Certifying the spin gap of maleimide in the Hubbard model

The molecule is C₄H₃NO₂, with the SMILES O=C1C=CC(=O)N1. Its seven heavy atoms, numbered in that order, have one π orbital each, and the seven bonds are 1–2–3–4–5–6, 2–7 and 5–7. The Hamiltonian is H = −t Σ hᵢⱼ + Σ εᵢnᵢ + U Σ nᵢ↑nᵢ↓, where hᵢⱼ = Σσ (c†ᵢσ cⱼσ + h.c.) hops along a bond. Here t = 1 and U = 4, so energies are in units of t. The site energy εᵢ is −1 on oxygens 1 and 6, −3.5 on nitrogen 7, and 0 elsewhere.

For eight π electrons in this finite lattice model, E(S) is the lowest energy with total spin S. Which spin lies lowest, and by how much?

Bounds are rounded outwards (lower ones down, upper ones up). Gaps and percentages come from the rounded numbers.

The Hückel levels are −4.0825, −1.7321, −1.7081, −1, 0, 1.2906 and 1.7321, so eight free electrons close a shell below a gap of 1.0000. Atom by atom, the frontier orbitals are (0.50, 0, −0.50, −0.50, 0, 0.50, 0) at −1 and (0.41, −0.41, −0.41, 0.41, 0.41, −0.41, 0) at 0.

S | multiplets | free electrons | E(S) ≤ (numerical eigenvector)
0 | 490 | −17.05 | −8.813
1 | 588 | −16.05 | −8.427
2 | 140 | −13.05 | −7.061
3 | 7 | −9.58 | −5.582

The trial states suggest Δ = E(1) − E(0) ≈ 0.386, but a positive lower bound on Δ needs a lower bound on E(1) above −8.813. We minimize ⟨H⟩ over moments for which ⟨A†B⟩ is a positive semidefinite matrix, and verify the dual solution in interval arithmetic. The sector enters as ⟨A†Z⟩ = 0 for Z = Σnᵢ − 8 and the total Sᶻ − S and S⁺, which annihilate a multiplet's top state. Moments are averaged over the symmetry (1↔6, 2↔5, 3↔4). Rung 0 draws A and B from 1, cᵢσ, nᵢ, nᵢ↑nᵢ↓, cᵢ↑cᵢ↓ and the spins Sᵢ, and each later rung adds a family, all together with adjoints, spin-rotated images and i ↔ j.

rung | added | moments | seconds | E(0) ≥ | E(1) ≥ | Δ ≥ | Δ ≤
0 | – | 89 and 159 | 0.2 | −12.565 | −11.753 | −2.940 | 4.138
1 | nᵢ↓cᵢ↑ on the 7 atoms | 122 and 225 | 0.3 | −9.275 | −8.839 | −0.026 | 0.848
2 | Sᶻᵢcⱼ↑ + S⁻ᵢcⱼ↓ on the 7 bonds | 233 and 460 | 0.7 | −8.998 | −8.593 | 0.220 | 0.571
3 | Sᶻᵢcₖ↑ + S⁻ᵢcₖ↓ on the 9 pairs i, k two bonds apart | 452 and 975 | 3.2 | −8.896 | −8.541 | 0.272 | 0.469
4 | c†ᵢσ cⱼσ′ and cᵢσ cⱼσ′ on the 7 bonds | 548 and 1224 | 5.1 | −8.894 | −8.532 | 0.281 | 0.467
5 | c†ⱼ↓cᵢ↑cᵢ↓ on the 7 bonds | 743 and 1642 | 9.3 | −8.878 | −8.505 | 0.308 | 0.451
6 | nᵢcⱼ↑ on the 7 bonds | 999 and 2165 | 19 | −8.859 | −8.482 | 0.331 | 0.432

Rung 2 is the first to prove Δ > 0, and the last bracket is 26% as wide as the expected gap. For the other spins, rung 1 without the condition on S⁺ gives E(S) ≥ −7.539 for all S ≥ 2. So the ground state is a singlet, and these bounds put every other spin at least 0.331 higher. Here the sectors are small enough for verified Cholesky factorizations of H − E. With the numerical eigenvectors they give −8.8132 ≤ E(0) ≤ −8.8131 and −8.4275 ≤ E(1) ≤ −8.4274, so 0.3856 ≤ Δ ≤ 0.3858. The differences of each rung's two lower bounds, 0.436, 0.405, 0.355, 0.362, 0.373 and 0.377 from rung 1 on, are only estimates. At rung 6, a rotation-invariant mixture with only ⟨S²⟩ ≥ 2 has 999 moments and gives E(1) ≥ −8.747, a loss of 0.265. Keeping Sᶻ = 1 but dropping the condition on S⁺ gives −8.483, a loss of 0.001.

Some uncertified moments at rung 6, beside the symmetry-averaged trial states', are:

moment | S = 0, optimum | S = 0, trial | S = 1, optimum | S = 1, trial
⟨Sᶻ₁⟩ | 0.000 | 0.000 | 0.351 | 0.364
⟨Sᶻ₂⟩ | 0.000 | 0.000 | −0.002 | −0.018
⟨Sᶻ₃⟩ | 0.000 | 0.000 | 0.151 | 0.156
⟨Sᶻ₇⟩ | 0.000 | 0.000 | −0.001 | −0.003
⟨h₁₂⟩ | 1.245 | 1.280 | 0.851 | 0.847
⟨h₂₃⟩ | 0.776 | 0.739 | 1.073 | 1.105
⟨h₂₇⟩ | 0.628 | 0.617 | 0.659 | 0.650
⟨h₃₄⟩ | 1.229 | 1.242 | 0.810 | 0.762
electrons per orbital at −1.7321 | 1.738 | 1.744 | 1.696 | 1.693
electrons per orbital at −1.7081 | 1.809 | 1.818 | 1.724 | 1.736
electrons per orbital at −1.0000 | 1.584 | 1.583 | 1.150 | 1.125
electrons per orbital at 0.0000 | 0.491 | 0.467 | 1.026 | 1.050